Bound states of a waveguide link with two leads

· · · A · · ·
← B C D E F G
· H · I J · ·
· · · ↓ · · ·

The lettered columns are 3, 3, 3, 5, 4 and 3 wide, and the rows, from the top, 4, 5 and 5 high. Each arrow continues its row or column to infinity. With hard walls, bound the eigenvalues λₙ of −∇² below the continuum.

Bounds are rounded outwards (lower ones down, upper ones up). Gaps and binding energies come from the printed numbers.

The leads are 3 and 5 wide, so the continuum's edge is π²/25 = 0.3947842. Hersch's method gives each shared border its own number p, and adds p∫ψ² over that border to the energy on one side and −p∫ψ² on the other, which changes nothing in total. Each piece then separates into intervals with these Robin coefficients at their ends (∞ at walls), and λ₁ is at least the lowest piece's level. The table gives each interval's two coefficients and its ground state, with rounded constants and coordinates measured within the piece, and adds up the exact levels, each rounded down.

piece | x ends: ground state | y ends: ground state | level ≥
A | (∞, ∞): sin(πx/3) | (−0.95, ∞): sinh(0.949(4−y)) | 1.096 − 0.901 = 0.195
B | (0.45, −0.31): sinh(0.286x + 0.75) | (0.95, ∞): sin(0.527(5−y)) | −0.082 + 0.277 = 0.195
C | (0.31, −0.43): cosh(0.441x + 0.87) | (∞, ∞): sin(πy/5) | −0.195 + 0.394 = 0.199
D | (0.43, −0.03): cos(0.291x − 0.98) | (0.15, 0.95): sin(0.332(5−y) + 0.34) | 0.084 + 0.110 = 0.194
E | (0.03, 0.45): sin(0.241(5−x) + 0.49) | (0.1, ∞): sin(0.367(5−y)) | 0.057 + 0.134 = 0.191
F | (−0.45, 0.51): sinh(0.448(4−x) + 1.4) | (∞, ∞): sin(πy/5) | −0.202 + 0.394 = 0.192
G | (−0.51, ∞): sinh(0.443(3−x)) | (∞, ∞): sin(πy/5) | −0.197 + 0.394 = 0.197
H | (∞, ∞): sin(πx/3) | (∞, −0.95): sinh(0.950y) | 1.096 − 0.903 = 0.193
I | (∞, −0.12): sin(0.434x) | (0.95, −0.15): sin(0.0863y + 0.091) | 0.188 + 0.007 = 0.195
J | (0.12, ∞): sin(0.376(5−x)) | (∞, −0.1): sin(0.233y) | 0.141 + 0.054 = 0.195

The lead at B, with p = −0.45, has π²/25 − 0.45² ≥ 0.192 and the lead at I, with p = −0.95, has π²/9 − 0.95² ≥ 0.194. So λ₁ ≥ 0.191.

Cutting off a lead 1.5 widths down with a Robin wall of coefficient κ leaves a tail that costs at least its threshold minus κ². So λₙ is at least the smaller of that and the cut region's n-th level, which finite elements bound by Lehmann–Goerisch. The same functions, with tails that decay at the rate κ, give upper bounds. Binding is the edge minus the upper bound.

n | widest lead's κ | lower | upper | binding/edge | gap/binding
1 | 0.4292 | 0.210522 | 0.210525 | 46.7% | 0.0016%
2 | 0.1159 | 0.381310 | 0.381326 | 3.41% | 0.12%

Neumann cuts at the arrows' tails (Robin ones in narrower leads) leave level 3 at or above 0.4475, so exactly two levels lie below the edge. The maps give the trial probabilities in percent (uncertified), with the sign of ψ, or ± where both signs matter.

n = 1, with under 1% in the leads:
 ·  · <1  ·  ·  ·
<1  3 20 39  2 <1
<1  · 10 26  ·  ·

n = 2, with 35% in the leads:
  ·   ·  <1   ·   ·   ·
+29 +18  +8  ±3  −1  <1
 +1   ·  ±1  −4   ·   ·